Proving the ground-state spin of a seven-site cluster with 12 bonds as the repulsion varies

The seven sites have one orbital each, and the 12 bonds are 1–2–…–7, 1–6, 1–7, 2–7, 3–6, 4–7 and 5–7. The Hamiltonian is H = −t Σ hᵢⱼ + U Σ nᵢ↑nᵢ↓, where hᵢⱼ = Σσ (c†ᵢσ cⱼσ + h.c.) hops along a bond. Here t = 1, so energies are in units of t.

E(S) is the finite model's lowest energy with six electrons and total spin S. Which spin is lowest at each point of 8 ≤ U ≤ 24?

Lower bounds are rounded down, intervals where the spin is proved are rounded inwards, and those that contain a crossing outwards. Percentages come from the printed intervals.

The one-electron levels are −3.552, −1, −0.569, 0, 1, 1.527 and 2.593, so six free electrons close a shell below a gap of 0.569. Values on a grid prove nothing in between, but each E is a minimum of functions linear in U, and so is concave. It therefore lies above the chord through any two lower bounds, between their points, and below the straight line ⟨H(U)⟩ of any one trial state, whose slope is that state's number of doubly occupied sites. The lower bounds below come from verified Cholesky factorizations (the numbers of multiplets are 490 for S = 0 and 588 for S = 1; 1.5 s in all), and the lines from the lowest state at each point, rounded upwards.

U | E(0) ≥ | line above E(0) | E(1) ≥ | line above E(1) | other spins ≥
8 | −5.3485 | −7.1622 + 0.2268U | −5.2701 | −7.0193 + 0.2187U | −4.6026
10 | −4.9604 | −6.6191 + 0.1659U | −4.9015 | −6.4511 + 0.155U | −4.3261
12 | −4.6712 | −6.1818 + 0.1259U | −4.6350 | −6.0076 + 0.1144U | −4.1272
14 | −4.4486 | −5.826 + 0.0984U | −4.4350 | −5.6581 + 0.0874U | −3.9786
16 | −4.2724 | −5.533 + 0.0788U | −4.2800 | −5.3784 + 0.0687U | −3.8640
18 | −4.1300 | −5.2887 + 0.0644U | −4.1569 | −5.151 + 0.0553U | −3.7730
24 | −3.8309 | −4.7556 + 0.0386U | −3.9043 | −4.6727 + 0.0321U | −3.5872

The lines above E(1) from U = 18 and 24 meet at U ≈ 20.616, at a height of −4.0109. The nearest rival chord, under E(0), is at −3.9996 there and clears both ends too, so S = 1 on that whole interval. Between U = 14 and 16, the chord under E(1) minus the line −5.826 + 0.0984U above E(0) goes from 0.0134 to −0.0284, which gives S = 0 from 14 up to 14.64. Between U = 16 and 14, the chord under E(0) minus the line −5.3784 + 0.0687U above E(1) goes from 0.0068 to −0.0320, which gives S = 1 from 16 down to 15.65. The points were chosen one at a time, each near the middle of a long stretch that was still open. Using every interval's chords and the lines from its two ends, they decide this much:

point added | proved | share of the range left open
8 and 24 | S = 0 on (8, 8.54); S = 1 on (22.87, 24) | 90%
16 | S = 0 on (8, 8.75); S = 1 on (15.9, 16.5) and (20.91, 24) | 72%
12 | S = 0 on (8, 9.14) and (10.91, 12.96); S = 1 on (15.79, 16.5) and (20.91, 24) | 56%
18 | S = 0 on (8, 9.14) and (10.91, 12.96); S = 1 on (15.79, 24) | 29%
14 | S = 0 on (8, 9.14) and (10.91, 14.64); S = 1 on (15.65, 24) | 17%
10 | S = 0 on (8, 14.64); S = 1 on (15.65, 24) | 6.3%

The singlet and the triplet cross somewhere in 14.64 ≤ U ≤ 15.65. At U = 16 their lines' slopes are 0.0788 and 0.0687, so raising U favours the triplet.